Ground-state bootstrap of a Kerr oscillator with two-photon driving

A bosonic mode a has, with no cut-off on the number of quanta,
  H = a†²a² − 4a†a − 2(a†² + a²) + 0.1(a†³a + a†a³).
Bound its lowest eigenvalue E₀ on both sides.

Bounds, including derived ones, are rounded outwards (lower ones down, upper ones up). Widths and growth factors come from the printed numbers, and keep two significant digits.

Means are taken in a ground state, averaged over a → −a and complex conjugation, so they are real. The equation of motion is
  [a, H] = 0.3a†²a + 2a†a² + 0.1a³ − 4a† − 4a
For y(m, n) = ⟨a†ᵐaⁿ⟩, stationarity is the recursion
  0.1(m − 3n) y(m + 2, n) + 2(m − n) y(m + 1, n + 1) + 0.1(3m − n) y(m, n + 2) − 0.1n(3n − 43) y(m + 1, n − 1) + (m − n)(m + n − 5) y(m, n) + 0.1m(3m − 43) y(m − 1, n + 1) − 0.1n(n − 1)(n − 22) y(m, n − 2) + 0.1m(m − 1)(m − 22) y(m − 2, n) = 0
Some of its first cases, as ⟨[O, H]⟩ = 0, are
  O = a²: 0.2⟨a⁴⟩ + 4⟨a†a³⟩ + 0.6⟨a†²a²⟩ − 6⟨a²⟩ − 7.4⟨a†a⟩ − 4 = 0
  O = a†a³: 4⟨a†²a⁴⟩ + 0.8⟨a†³a³⟩ + 4⟨a⁴⟩ − 2⟨a†a³⟩ − 10.2⟨a†²a²⟩ − 11.4⟨a†a⟩ = 0
  O = a⁴: 0.4⟨a⁶⟩ + 8⟨a†a⁵⟩ + 1.2⟨a†²a⁴⟩ − 4⟨a⁴⟩ − 12.4⟨a†a³⟩ − 21.6⟨a²⟩ = 0
  O = a†a⁵: 0.2⟨a†a⁷⟩ + 8⟨a†²a⁶⟩ + 1.4⟨a†³a⁵⟩ + 4⟨a⁶⟩ + 4⟨a†a⁵⟩ − 14⟨a†²a⁴⟩ − 34⟨a†a³⟩ = 0
No operator lowers the ground energy, so ⟨O†[H, O]⟩ ≥ 0:
  O = a: −0.4⟨a†a³⟩ − 2⟨a†²a²⟩ + 4⟨a²⟩ + 4⟨a†a⟩ ≥ 0
  O = a†: 0.4⟨a†a³⟩ + 2⟨a†²a²⟩ − 3.4⟨a²⟩ − 4 ≥ 0
  O = a†a: −0.4⟨a†a³⟩ + 8⟨a²⟩ ≥ 0
  O = a²: −0.8⟨a†²a⁴⟩ − 4⟨a†³a³⟩ + 7.4⟨a†a³⟩ + 6⟨a†²a²⟩ + 4⟨a²⟩ ≥ 0
  O = a†²: 0.8⟨a†²a⁴⟩ + 4⟨a†³a³⟩ − 3.4⟨a†a³⟩ + 18⟨a†²a²⟩ − 15.2⟨a²⟩ − 12 ≥ 0

For a short certificate, H equals −14.15 + v†Gv, where the positive pivots of G's Gaussian elimination show that it is a sum of squares:
  v = (a², a†a, a†², 1), G = [0.38403, 0.2356, 0, −2.076; 0.2356, 0.5729, −0.1356, −2.37259; 0, −0.1356, 0.04307, 0.3472; −2.076, −2.37259, 0.3472, 14.06386], pivots ≈ 0.38, 0.43, 1.5×10⁻⁴, 0.019
So E₀ ≥ −14.15.

By themselves, squares O†O with O above degree 2 add nothing, since their leading terms can't cancel. They count in the rows that impose both ⟨O†O⟩ ≥ 0 and ⟨O†[H, O]⟩ ≥ 0. The table has the least and greatest ⟨H⟩ that the constraints allow, for all O up to a degree, from exactly checked semidefinite duals. The width between them is relative to 0.552, the best upper bound's gain over the best coherent state, whose energy is about −13.333.

constraints | free moments | lower | upper | width | seconds
squares only | 5 | −14.129 | none | — | 0.01
both, degree 2 | 6 | −14.129 | −4.804 | 17 | 0.03
both, degree 3 | 8 | −13.976 | −12.325 | 3.0 | 0.04
both, degree 4 | 10 | −13.8876 | −13.856 | 0.057 | 0.05
both, degree 5 | 12 | −13.88526630 | −13.8840 | 0.0023 | 0.09
both, degree 6 | 14 | −13.885265674 | −13.8852556 | 1.8×10⁻⁵ | 0.2
both, degree 7 | 16 | −13.885265674 | −13.885265673 | 1.8×10⁻⁹ | 0.3

A trial state with 70 oscillator states gives E₀ ≤ −13.885265673. With constraints left out at degree 5, each bound's distance from the opposite end of the best interval, [−13.885265674, −13.885265673], grows by the factor in brackets:

restriction | lower | upper
O above degree 2 only annihilates | −14.087 (×3.2×10⁵) | −6.665 (×5700)
O above degree 2 has at most one creation operator | −13.8890 (×6000) | −13.867 (×14)
⟨O†[H, O]⟩ ≥ 0 only to degree 4, stationarity kept | −13.8852676 (×3.1) | −13.8837 (×1.2)
⟨O†O⟩ only to degree 4 | −13.885276 (×16) | −13.8840 (×1.0)

With ⟨H⟩ at most the trial state's energy, the constraints bound other means, beside uncertified values.

mean of | certified at degree 5 | an optimum with squares only
a†a | [3.54426, 3.54428] | 3.58
a†²a² | [11.18647, 11.18650] | 10.94
a†² + a² | [6.48083, 6.48084] | 6.42

The best coherent state, rounded to a = 1.8, gives E₀ ≤ −13.322. On the Fock states |0⟩, |2⟩, |4⟩, |6⟩, |8⟩,
  H = [0, −2√2, 0, 0, 0; −2√2, −6, −3.6√3, 0, 0; 0, −3.6√3, −4, −1.6√30, 0; 0, 0, −1.6√30, 6, −2.8√14; 0, 0, 0, −2.8√14, 24],
and the vector (0.17, 0.86, 1, 0.52, 0.14) gives E₀ ≤ −13.862. The ratio ⟨a†²a²⟩/⟨a†a⟩² is in [0.8905, 0.8906], so the number distribution is narrower than Poisson's.